A negative trion: a lower bound from the local energy, built term by term

Particles 1, 2 and 3 move with masses 1, 1 and 2 and charges −1, −1 and 1, and their centre of mass is at rest. The distances of 1 and 2 from 3 are a and b, and from each other u. Throughout, ∇² stands for Σ∇ᵢ²/mᵢ and ∇f·∇g for Σ∇ᵢf·∇ᵢg/mᵢ, summed over the moving particles. E is the ground-state energy. In units with ħ = 1, in which the Coulomb energy of unit charges at unit distance is 1,
  H = −∇²/2 + V, with V = −1/a − 1/b + 1/u.
A large variational calculation gives E ≈ −0.34837 (computed), and the continuum starts at −1/3. The task is to prove a lower bound without a basis set.

Use Hylleraas's coordinates s = a + b, t = a − b and u. Let p = ab, and let c = (a² + b² − u²)/(2ab) be the cosine of the angle at 3. So V = 1/u − s/p, and the configurations are |t| ≤ u ≤ s. The lowest state is unique and has no nodes, so it is a function of s, t and u that is even in t. With Δ = ∇²,
  |∇s|² = 3 + c, |∇t|² = 3 − c, |∇u|² = 2, ∇s·∇t = 0, ∇s·∇u = s(1 − c)/u, ∇t·∇u = t(1 + c)/u, Δs = 3s/p, Δt = −3t/p, Δu = 4/u.

The local energy of φ = exp(−S) is
  W = Hφ/φ = V + ΔS/2 − |∇S|²/2.
For any state ψ of this form, integration by parts gives ⟨ψ|H − W|ψ⟩ = ∫|∇ψ − ψ∇φ/φ|²/2 ≥ 0, so E ≥ inf W (Barta's inequality). Here S must be finite inside the region. It may have cusps, but no kink across a surface, which would add a delta function to W. W is concave in the coefficients of S, so optimizing them is a convex problem with one constraint for each configuration, and only a few constraints are active. Adding a multiple of f to S changes W at the rate Δf/2 − ∇S·∇f. It can raise the best bound by at most its coefficient times the sum of these rates, weighted by the active constraints' Lagrange multipliers. Limits are for ε → 0⁺. Where W diverges, the constraint is that its leading coefficient is not negative, and the rates are those of that coefficient. The rates use the printed coefficients. Multipliers and optimized values are only computed. The multipliers add up to 1, apart from those where W diverges, and negligible ones are left out. “Proved” means that W ≥ the bound, with its denominators cleared, was verified rigorously for all configurations by Bernstein subdivision. Proved bounds are rounded down, and the gaps and their percentages come from the bounds and E as printed.

Start with S = αs + βu, for which
  W = (2β + 1)/u − 3α²/2 − β² − αβs(1 − c)/u + (3α − 2)s/(2p) − α²c/2.
With β = 0 and α = 0.67, E ≥ −0.9 is proved, which leaves a gap of 0.55 to the computed E.
At the optimum, the active constraints are:
  (1) s = 2/ε, t = 1/ε, u = 1/ε (both far away, in line on the same side of 3): W → −2α² − β², multiplier 1
  (2) s = 5 + ε, t = 5, u = 5 (particle 2 at 3, in line on the same side of 3): εW → 3α − 2, multiplier 0.89

Each new term comes from a scan of simple ones, with constants sized from the variational wave function. Every candidate in turn is added, with all the coefficients roughly optimized, and one is picked by how much of the gap it closes, with a penalty for a long Δf. The other candidates shown are sampled afterwards, favouring those that gain, but leaving out any that beat it or nearly tie. Pairs of the candidates shown are tried too, though some may be skipped. A pair is kept only if it looks clearly better than those tried that include the term picked and have no tiny coefficient. The search also tries dropping a term that it added earlier, or changing any constant in it. These tries are reported only when they are adopted.

Round 1. About 90 candidates are tried for a term γf, including these:
  f = t²/(20 + u²), Δf = 2(3 − c)/(20 + u²) − 6t²/(p(20 + u²)) − 4t²(5 + 2c)/(20 + u²)² + 16t²u²/(20 + u²)³.
  f = ln(5 + a) + ln(5 + b), Δf = 3/(a(5 + a)) − 3/(2(5 + a)²) + 3/(b(5 + b)) − 3/(2(5 + b)²).
  f = t²/u, Δf = −4t²(1 + c)/u³ + 6/u − 6t²/(up) − 2c/u.
  f = st²/(s² + t²), Δf = 4s(s⁶ − 12s⁴t² + s⁴u² − 7s²t⁴ − 4s²t²u² + 6t⁶ + 3t⁴u²)/((s² + t²)³(s² − t²)).
  f = t²/(30 + s)², Δf = 2(3 − c)/(30 + s)² − 6t²/(p(30 + s)²) − 6st²/(p(30 + s)³) + 6t²(3 + c)/(30 + s)⁴.
With all the coefficients optimized again:
  f | rates at (1), (2) | weighted sum | best γ | bound
  t²/(20 + u²) | 0, −0.67 | −0.60 | no gain (meaning under about 1% of what is left to gain)
  ln(5 + a) + ln(5 + b) | 0, 0.6 | 0.53 | 4.1 | −0.49
  t²/u | 0, −6 | −5.3 | −0.078 | −0.55
  st²/(s² + t²) | 0.32, −1.5 | −1.0 | −0.18 | −0.72
  t²/(30 + s)² | 0, −0.028 | −0.025 | no gain
Keep ln(5 + a) + ln(5 + b), so that S = αs + βu + γ(ln(5 + a) + ln(5 + b)).
With γ = 4, β = 0.09 and α = −0.0007, E ≥ −0.486 is proved, which leaves a gap of 0.14.
At the optimum, the active constraints are:
  (1) s = 7.5, t = 5.5, u = 5.72 (36° apart as seen from 3): multiplier 0.72
  (2) s = 1/ε + 2.16, t = 1/ε, u = 1/ε + 2.16 (particle 1 far away, in line on opposite sides of 3): multiplier 0.28
Constraint (2) lies on s = 1/ε + ℓ, t = 1/ε, u = 1/ε + ℓ for some ℓ, where
  W → (3α − 2)/ℓ + 3γ/(ℓ(5 + 0.5ℓ)) − (2γ² + 3γ)/(4(5 + 0.5ℓ)²) − (α + β + 0.5γ/(5 + 0.5ℓ))².

Round 2. About 80 candidates are tried for a term δf, including these:
  f = u², Δf = 12. It makes ε²W → −4δ² at s = 1/ε, t = 0, u = 1/ε, so δ = 0.
  f = t²/u.
  f = t²/(30 + s)².
  f = t⁴/(3 + s)³, Δf = 12t²(3 − c)/(3 + s)³ − 12t⁴/(p(3 + s)³) − 9st⁴/(p(3 + s)⁴) + 12t⁴(3 + c)/(3 + s)⁵.
With all the coefficients optimized again:
  f | rates at (1), (2) | weighted sum | best δ | bound
  t²/u | −2.2, 0.69 | −1.4 | −0.084 | −0.413
  t²/(30 + s)² | −0.0064, 0 | −0.0046 | −12 | −0.452
  t⁴/(3 + s)³ | −0.062, −1.9 | −0.58 | −0.010 | −0.483
Keep t²/u, so that S = αs + βu + γ(ln(5 + a) + ln(5 + b)) + δt²/u.
With δ = −0.08, γ = 1.3, β = −0.01 and α = 0.32, E ≥ −0.417 is proved, which leaves a gap of 0.069.
At the optimum, the active constraints are:
  (1) s = 8.11, t = 5.33, u = 6.54 (77° apart as seen from 3): multiplier 0.93
  (2) s = 1.4, t = 0, u = 1.4 (in line on opposite sides of 3): multiplier 0.07
Constraint (2) lies on s = u, t = 0, where
  W = (6α + 2β + 4δ − 3)/u + 6γ/(u(5 + 0.5u)) − 3γ/(2(5 + 0.5u)²) − (α + β + γ/(5 + 0.5u))².

Round 3. About 80 candidates are tried for a term ηf, including these:
  f = t²u/(10 + s)², Δf = 4t²(2 + c)/(u(10 + s)²) + 2u(3 − c)/(10 + s)² − 6t²u/(p(10 + s)²) + 4st²(c − 1)/(u(10 + s)³) − 6st²u/(p(10 + s)³) + 6t²u(3 + c)/(10 + s)⁴.
  f = s²/(10 + s), Δf = 2(3 + c)/(10 + s) + 6s²/(p(10 + s)) − 4s(3 + c)/(10 + s)² − 3s³/(p(10 + s)²) + 2s²(3 + c)/(10 + s)³.
  f = ln(10 + a²) + ln(10 + b²), Δf = 9/(10 + a²) − 6a²/(10 + a²)² + 9/(10 + b²) − 6b²/(10 + b²)².
  f = t²u/(3 + s)³, Δf = 4t²(2 + c)/(u(3 + s)³) + 2u(3 − c)/(3 + s)³ − 6t²u/(p(3 + s)³) + 6st²(c − 1)/(u(3 + s)⁴) − 9st²u/(p(3 + s)⁴) + 12t²u(3 + c)/(3 + s)⁵.
  f = t²u/(3 + s)², Δf = 4t²(2 + c)/(u(3 + s)²) + 2u(3 − c)/(3 + s)² − 6t²u/(p(3 + s)²) + 4st²(c − 1)/(u(3 + s)³) − 6st²u/(p(3 + s)³) + 6t²u(3 + c)/(3 + s)⁴.
  f = st²/(s² + t²).
  f = u²/(s + u), Δf = 4(3s³ − st² − 2su² − 2t²u − u³)/((s + u)²(s² − t²)).
The rates are left out, because not all their weighted sums are reliable.
With all the coefficients optimized again:
  f | best η | bound
  t²u/(10 + s)² | no gain
  s²/(10 + s) | −0.11 | −0.408
  ln(10 + a²) + ln(10 + b²) | 0.34 | −0.405
  t²u/(3 + s)³ | 0.45 | −0.402
  t²u/(3 + s)² | 0.018 | −0.410
  st²/(s² + t²) | no gain
  u²/(s + u) | 0.45 | −0.400
Keep u²/(s + u), so that S = αs + βu + γ(ln(5 + a) + ln(5 + b)) + δt²/u + ηu²/(s + u).
With η = 0.45, δ = −0.07, γ = 2, β = −0.35 and α = 0.32, E ≥ −0.403 is proved, which leaves a gap of 0.055.

So far, S = 0.32s − 0.35u + 2(ln(5 + a) + ln(5 + b)) − 0.07t²/u + 0.45u²/(s + u)
gives E ≥ −0.403. The gap is 9.9% of the first one, and 360% of the binding energy. Optimized, all the terms give −0.400, and leaving out one that was added earlier would give:
  without ln(5 + a) + ln(5 + b): −0.532
  without t²/u: −0.475

The search went further. Those steps are left out, as each gained little or was not proved, but they did lead to a better bound. The best one proved is E ≥ −0.389, which leaves a gap of 0.041, and comes from
  S = 0.232s − 0.24u + 2(ln(5 + a) + ln(5 + b)) − 0.062t²/u + 0.3u²/(s + u) + 0.2(ln(10 + a²) + ln(10 + b²)) − 0.16t²/(30 + t²).